Moment hierarchy for the spin-1/2 Heisenberg model on the frustrated bilayer breathing kagome lattice, J = (0.4, 0.3, 0.4, 1, 0.4)

Spins 1/2 sit on the infinite frustrated bilayer breathing kagome lattice. Its 2D cell has six sites (A1 to A6), and A4(0,−1) is A4 shifted by (0,−1) cells. Each cell's 27 bonds form five symmetry classes:
class 1, J₁ = 0.4: A1–A4, A1–A5, A2–A3, A2–A6, A3–A6, A4–A5 (in a layer, making triangles)
class 2, J₂ = 0.3: A1–A4(0,−1), A1–A5(1,−1), A2–A3(0,−1), A2–A6(1,−1), A3–A6(1,0), A4–A5(1,0) (in a layer, making triangles)
class 3, J₃ = 0.4: A1–A2, A3–A4, A5–A6 (rungs, making dimers)
class 4, J₄ = 1: A1–A3, A1–A6, A2–A4, A2–A5, A3–A5, A4–A6 (diagonals between the layers, making hexagons)
class 5, J₅ = 0.4: A1–A3(0,−1), A1–A6(1,−1), A2–A4(0,−1), A2–A5(1,−1), A3–A5(1,0), A4–A6(1,0) (diagonals between the layers, making hexagons)
H = Σ J Sᵢ·Sⱼ counts each bond once, with ħ = 1. Bound the ground-state energy per site, e.

Bounds and proved ranges are rounded outwards (lower ends down, upper ends up), and a tiny safety margin can shift even round values. Gaps and percentages come from the printed numbers.

Let c₁, c₂, c₃, c₄, c₅ be the means of ⟨S·S⟩ over each class. Then e = 0.4 c₁ + 0.3 c₂ + 0.2 c₃ + c₄ + 0.4 c₅. Adding angular momenta shows −c₁ ≥ −1/4 on a bond, c₃ + 2c₄ + 2c₅ ≥ −7/4 on a five-arm star (A1, A2, A3, A6, A3(0,−1), A6(1,−1)), c₁ + 2c₄ ≥ −3/4 on a triangle (A1, A3, A6) and 4c₂ + 2c₃ + 4c₅ ≥ −3/2 on a 5-site simplex (A1, A2, A3(0,−1), A4(0,−1), A6(1,−1)). Multiplying by 0.05, 0.05, 0.45 and 0.075 and summing gives e ≥ −0.5500.

Any state bounds e from above. These repeat a unit along the given cell vectors, perhaps with commuting or disjoint gates on top, so that interval arithmetic can evaluate them on the infinite lattice.
optimized unit | repeated by | e ≤
six unentangled spins | (1,0) (0,1) | −0.225 + 10⁻⁶
six spins with 27 commuting gates exp(−iθSᶻSᶻ), one a bond, in local axes | (1,0) (0,1) | −0.3824
two 12-site clusters | (2,−2) (1,1) | −0.4318
two 12-site clusters joined by four 4-site, two 3-site and one 2-site gate | (2,−4) (1,0) | −0.4320

The matrix ⟨P†Q⟩ over any list of operators is positive semidefinite in every state. A ground state averaged over symmetries keeps its energy, so entries can be equated under translations and 12 point operations, and many vanish or coincide by spin symmetries and time reversal. Optimizing over the remaining entries, or moments, is a semidefinite program, whose dual certificate is verified in interval arithmetic. The list is centred on A1, with 1 included, and reach is the sum of an operator's sites' distances from the centre, in bonds. For example, with A1, A4, A4(0,−1) as sites 0 to 2, the matrix's real part, summed over components, includes
P \ Q | S₀ | S₁ | S₂ | iS₀×S₁ | iS₀×S₂
S₀ | 3/4 | c₁ | c₂ | −c₁ | −c₂
S₁ | c₁ | 3/4 | ⟨S₁·S₂⟩ | c₁ | 0
S₂ | c₂ | ⟨S₁·S₂⟩ | 3/4 | 0 | c₂
iS₀×S₁ | −c₁ | c₁ | 0 | 3/8 − (1/2)c₁ | (1/2)⟨S₁·S₂⟩
iS₀×S₂ | −c₂ | 0 | c₂ | (1/2)⟨S₁·S₂⟩ | 3/8 − (1/2)c₂

rung | operators added (how many) | moments | e ≥ | relative gap to −0.4320 | uncertified c₁, c₂, c₃, c₄, c₅ | seconds
1 | Sᵢ to reach 1 (10) | 9 | −0.6751 | 56% | 0.75, 0.75, −0.75, −0.75, −0.75 | <0.1
2 | Sᵢ to reach 2 (26) | 29 | −0.6751 | 56% | 0.75, 0.75, −0.75, −0.75, −0.75 | <0.1
3 | Sᵢ·Sⱼ on bonds to reach 3 (61) | 239 | −0.4943 | 14% | 0.07, 0.03, −0.001, −0.41, −0.30 | <0.1
4 | Sᵢ×Sⱼ on bonds to reach 3 (61) | 615 | −0.4579 | 6.0% | 0.15, 0.01, −0.14, −0.43, −0.15 | 0.2
5 | rank-2 SᵢSⱼ on bonds to reach 3 (61) | 615 | −0.4577 | 5.9% | 0.15, 0.01, −0.14, −0.43, −0.15 | 0.3
6 | products of spins two steps apart to reach 2 (96) | 1383 | −0.4513 | 4.5% | 0.16, 0.01, −0.16, −0.44, −0.13 | 2
7 | three-spin products to reach 2 (144) | 1383 | −0.4426 | 2.5% | 0.19, 0.03, −0.20, −0.45, −0.10 | 3
8 | Sᵢ·Sⱼ on bonds to reach 5 (149); Sᵢ×Sⱼ on bonds to reach 4 (85); rank-2 SᵢSⱼ on bonds to reach 4 (85); products of spins two steps apart to reach 3 (240) | 4037 | −0.4417 | 2.2% | 0.19, 0.02, −0.20, −0.45, −0.09 | 36
Rank 2 is the symmetric traceless part of the tensor product, and pairs two steps apart get all three products. Three-spin products live on connected triples, as Sᵢ(Sⱼ·Sₖ) and Sᵢ·(Sⱼ×Sₖ). The levels of a bond require −c₁ ≥ −0.25, but rungs 1 and 2 have −0.75 and −0.75. Rung 3 has −0.07.

Starting from rung 7's −0.4426, each group of operators is either dropped or extended by one shell, and the extensions' gains were used to choose rung 8:
operators | e ≥ if dropped | next reach (how many) | moments | e ≥ if extended
Sᵢ | −0.4475 | 3 (54) | 2027 | −0.4426
Sᵢ·Sⱼ on bonds | −0.4427 | 4 (85) | 1635 | −0.4426
Sᵢ×Sⱼ on bonds | −0.4487 | 4 (85) | 1885 | −0.4425
rank-2 SᵢSⱼ on bonds | −0.4426 | 4 (85) | 2137 | −0.4426
products of spins two steps apart | −0.4434 | 3 (240) | 2567 | −0.4422
three-spin products | −0.4513 | not run | – | –
Dropping three-spin products costs most, 0.0087 or 82% of that rung's gap. Of the extensions that were run, that of products of spins two steps apart gains most, 0.0004 or 3.8% of that rung's gap. Adding Sᵢ·Sⱼ on bonds gained 0.1808 at first, but only 0.0001 of that is lost by dropping them now.

Rung 8 raises the −0.5500 worked out above to −0.4417, with a separate certificate that isn't printed. So −0.4417 ≤ e ≤ −0.4320, which is 0.2070 to 0.2167 below the unentangled state's −0.225. Diagonalizing 18 sites with periods (1,1) (1,−2) gives an uncertified −0.4445, which the lower bound rules out for the infinite lattice. Minimizing and maximizing a mean under rung 7 and e ≤ −0.4320 bounds it too.
symmetry-averaged mean | rung 8, uncertified | best trial state | proved range
c₁ | 0.187 | 0.206 | 0.083 to 0.234
c₂ | 0.021 | 0.001 | −0.090 to 0.124
c₃ | −0.202 | −0.229 | not run
c₄ | −0.448 | −0.465 | not run
c₅ | −0.087 | −0.010 | −0.233 to 0.022 (valid, but the solve stopped short)
S·S on A1–A4(−1,0) (2 steps) | 0.049 | not run | −0.056 to 0.159
S·S on A1–A1(0,1) (2 steps) | 0.049 | not run | −0.055 to 0.158
S·S on A1–A1(1,0) (3 steps) | 0.029 | not run | −0.184 to 0.213
S·S on A1–A2(1,0) (3 steps) | −0.041 | not run | not run
S·S on A1–A1(1,1) (4 steps) | 0.019 | not run | not run

At other values of the spin S, rung 7 and a state with commuting gates, its repeating unit and angles chosen afresh for each row, give these bounds, beside the rung's uncertified means, all divided by S²:
S | e/S² ≥ | e/S² ≤ | relative gap | c₁ | c₂ | c₃ | c₄ | c₅ | S·S on A1–A4(−1,0)
1 | −1.3335 | −1.1904 | 12% | 0.65 | 0.26 | −0.53 | −1.32 | −0.61 | 0.44
3/2 | −1.1834 | −1.0886 | 8.7% | 0.71 | 0.46 | −0.62 | −1.19 | −0.74 | 0.60
2 | −1.1106 | −1.0395 | 6.8% | 0.76 | 0.58 | −0.68 | −1.13 | −0.81 | 0.68
5/2 | −1.0676 | −1.0106 | 5.6% | 0.80 | 0.65 | −0.73 | −1.10 | −0.84 | 0.74
3 | −1.0393 | −0.9916 | 4.8% | 0.82 | 0.70 | −0.76 | −1.08 | −0.87 | 0.78